Forces and potentials from energy bounds for ¹Σ⁺ and ³Σ⁺ in BeLiHe⁷⁺ (line with spacings R and 3R/2, R = 0.8 bohr)

Two electrons move in the continuum around fixed nuclei: Be, Li and He lie on a line in that order, with spacings R and 3R/2, where R = 0.8. In atomic units Ĥ = h₁ + h₂ + 1/r₁₂, with h = −∇²/2 − 4/r_Be − 3/r_Li − 2/r_He. Energies omit the nuclear repulsion, 12/0.8 + 6/1.2 + 8/2 = 24. The point group is C∞v, of whose rotations about the z axis only multiples of 45° are used to sort the states. In each of the sectors ¹Σ⁺ (totally symmetric) and ³Σ⁺, the levels are E₀ ≤ E₁ ≤ …, with each multiplet counted once. What does an enclosure of E₀ prove about the exact state?

Bounds are rounded outwards (lower ones and ρ down, upper ones up), and the factor 2λ + 2c − s is rounded up. Relative widths come from the printed numbers.

Certified lower bounds on the levels of h include −13.207 (1σ), −9.816 (2σ), −6.315 (3σ) and −4.896 (4σ). Their sums bound the levels of Ĥ, as the repulsion is positive. Bazley's projection, 1/r₁₂ ≥ (Q r₁₂ Q)⁻¹ with Q spanned by the pairs of 38 orbitals, restores part of it:

sector | some low configurations without repulsion | Bazley's E₀ ≥ | Bazley's E₁ ≥
¹Σ⁺ | (1σ)² −26.414, 1σ 2σ −23.023, (2σ)² −19.632 | −24.501 | −21.258
³Σ⁺ | 1σ 2σ −23.023, 1σ 3σ −19.522, 1σ 4σ −18.103 | −21.903 | −18.861

A normalized ψ of K correlated Gaussians has λ = ⟨Ĥ⟩ and r = (Ĥ − λ)ψ. Even with half its kinetic energy, h is certified to stay above −24. So with T the electrons' kinetic energy and any s > 0, Ĥ + c ≥ (T + s)/2 for c = 48 + s/2. Given ρ ≤ E₁ and μ ≥ ⟨r|(Ĥ + c)⁻¹|r⟩, the weighted Temple inequality bounds λ − E₀ by ε = μ(ρ + c)/(ρ − λ). Where Bazley's bound on E₀ is closer, ε is the distance to that. The part χ of ψ orthogonal to the exact state lies above ρ and has ⟨χ|Ĥ − E₀|χ⟩ ≤ ε, so ‖χ‖² ≤ b = ε/(ρ − λ) and ⟨χ|T|χ⟩ ≤ τ = 2ε + (2λ + 2c − s)b. By hydrogen's inequality ⟨χ|1/r|χ⟩ ≤ ‖χ‖‖∇χ‖, its 1/r₁₂ is at most √(bτ), and its Σ1/r over both electrons twice that. For an operator A ≥ 0, √⟨A⟩ obeys the triangle inequality, so the exact mean lies between the two values (√⟨ψ|A|ψ⟩ ± √⟨χ|A|χ⟩)², once the larger is divided by 1 − b. Each step is rounded outwards, with μ covering the rounding of λ, and each ± has one more unit in its last digit for the rounding of the root before it.

¹Σ⁺ has ρ = −21.258, s = 10 and c = 53. Some smaller bases give:

K | λ | μ | ε | b | τ | √(T in ψ) ± √τ | exact T
32 | −24.3503 | 0.00705 | 0.0724 | 0.0235 | 1.26 | 3.57 ± 1.14 | [5, 23]
64 | −24.35294 | 0.000914 | 0.00938 | 0.00304 | 0.163 | 3.570 ± 0.405 | [10.0, 15.9]
128 | −24.353252 | 5.83×10⁻⁵ | 0.000598 | 0.000194 | 0.0104 | 3.570 ± 0.103 | [12.0, 13.5]

At K = 256 (55 s), λ = −24.3532718 and μ = 5.39×10⁻⁶. Rounding up, ε = 0.0000553, b = 0.0000553/3.0952718 = 1.79×10⁻⁵, τ = 2·0.0000553 + 47.30·1.79×10⁻⁵ = 0.000958 and √(bτ) = 0.000131.

A | mean in ψ | its root ± √(bound in χ) | exact mean | relative width
T | 12.74339 | 3.5698 ± 0.0311 | [12.52, 12.97] | 3.5%
1/r₁₂ | 1.88271 | 1.3721 ± 0.0116 | [1.850, 1.915] | 3.5%
Σ1/r_Be | 6.30608 | 2.5112 ± 0.0163 | [6.22, 6.39] | 2.7%
Σ1/r_Li | 3.79887 | 1.9491 ± 0.0163 | [3.73, 3.87] | 3.7%
Σ1/r_He | 1.17922 | 1.0859 ± 0.0163 | [1.144, 1.215] | 6.0%

³Σ⁺ has ρ = −18.861, s = 10 and c = 53. Some smaller bases give:

K | λ | μ | ε | b | τ | √(T in ψ) ± √τ | exact T
32 | −21.856 | 0.00945 | 0.047 | 0.0157 | 0.915 | 3.826 ± 0.958 | [8, 24]
64 | −21.8604 | 0.00117 | 0.0134 | 0.00447 | 0.261 | 3.825 ± 0.512 | [10.9, 18.9]
128 | −21.86082 | 9.54×10⁻⁵ | 0.00109 | 0.000364 | 0.0213 | 3.825 ± 0.147 | [13.5, 15.8]

At K = 256 (55 s), λ = −21.860858 and μ = 1.04×10⁻⁵. Rounding up, ε = 0.000119, b = 0.000119/2.999858 = 3.97×10⁻⁵, τ = 2·0.000119 + 52.28·3.97×10⁻⁵ = 0.00232 and √(bτ) = 0.000304.

A | mean in ψ | its root ± √(bound in χ) | exact mean | relative width
T | 14.63273 | 3.8253 ± 0.0483 | [14.26, 15.01] | 5.1%
1/r₁₂ | 1.11326 | 1.0551 ± 0.0176 | [1.076, 1.151] | 6.7%
Σ1/r_Be | 5.33355 | 2.3094 ± 0.0248 | [5.21, 5.45] | 4.5%
Σ1/r_Li | 4.48934 | 2.1188 ± 0.0248 | [4.38, 4.60] | 4.9%
Σ1/r_He | 1.40232 | 1.1842 ± 0.0248 | [1.34, 1.47] | 9.3%

The total energy E is E₀ ∈ [λ − ε, λ] plus the centres' own 24. The virial theorem gives the force on a uniform stretch, −R dE/dR = E + ⟨T⟩:

state | E | E + ⟨T⟩ | dE/dR | the frame tends to
¹Σ⁺ | [−0.3534, −0.3532] | [12.1666, 12.6168] | [−15.78, −15.20] | expand
³Σ⁺ | [2.1390, 2.1392] | [16.3990, 17.1492] | [−21.44, −20.49] | expand

The exact means are ordered as follows.
T: ¹Σ⁺ < ³Σ⁺
1/r₁₂: ³Σ⁺ < ¹Σ⁺
Σ1/r_Be: ³Σ⁺ < ¹Σ⁺
Σ1/r_Li: ¹Σ⁺ < ³Σ⁺
Σ1/r_He: ¹Σ⁺ < ³Σ⁺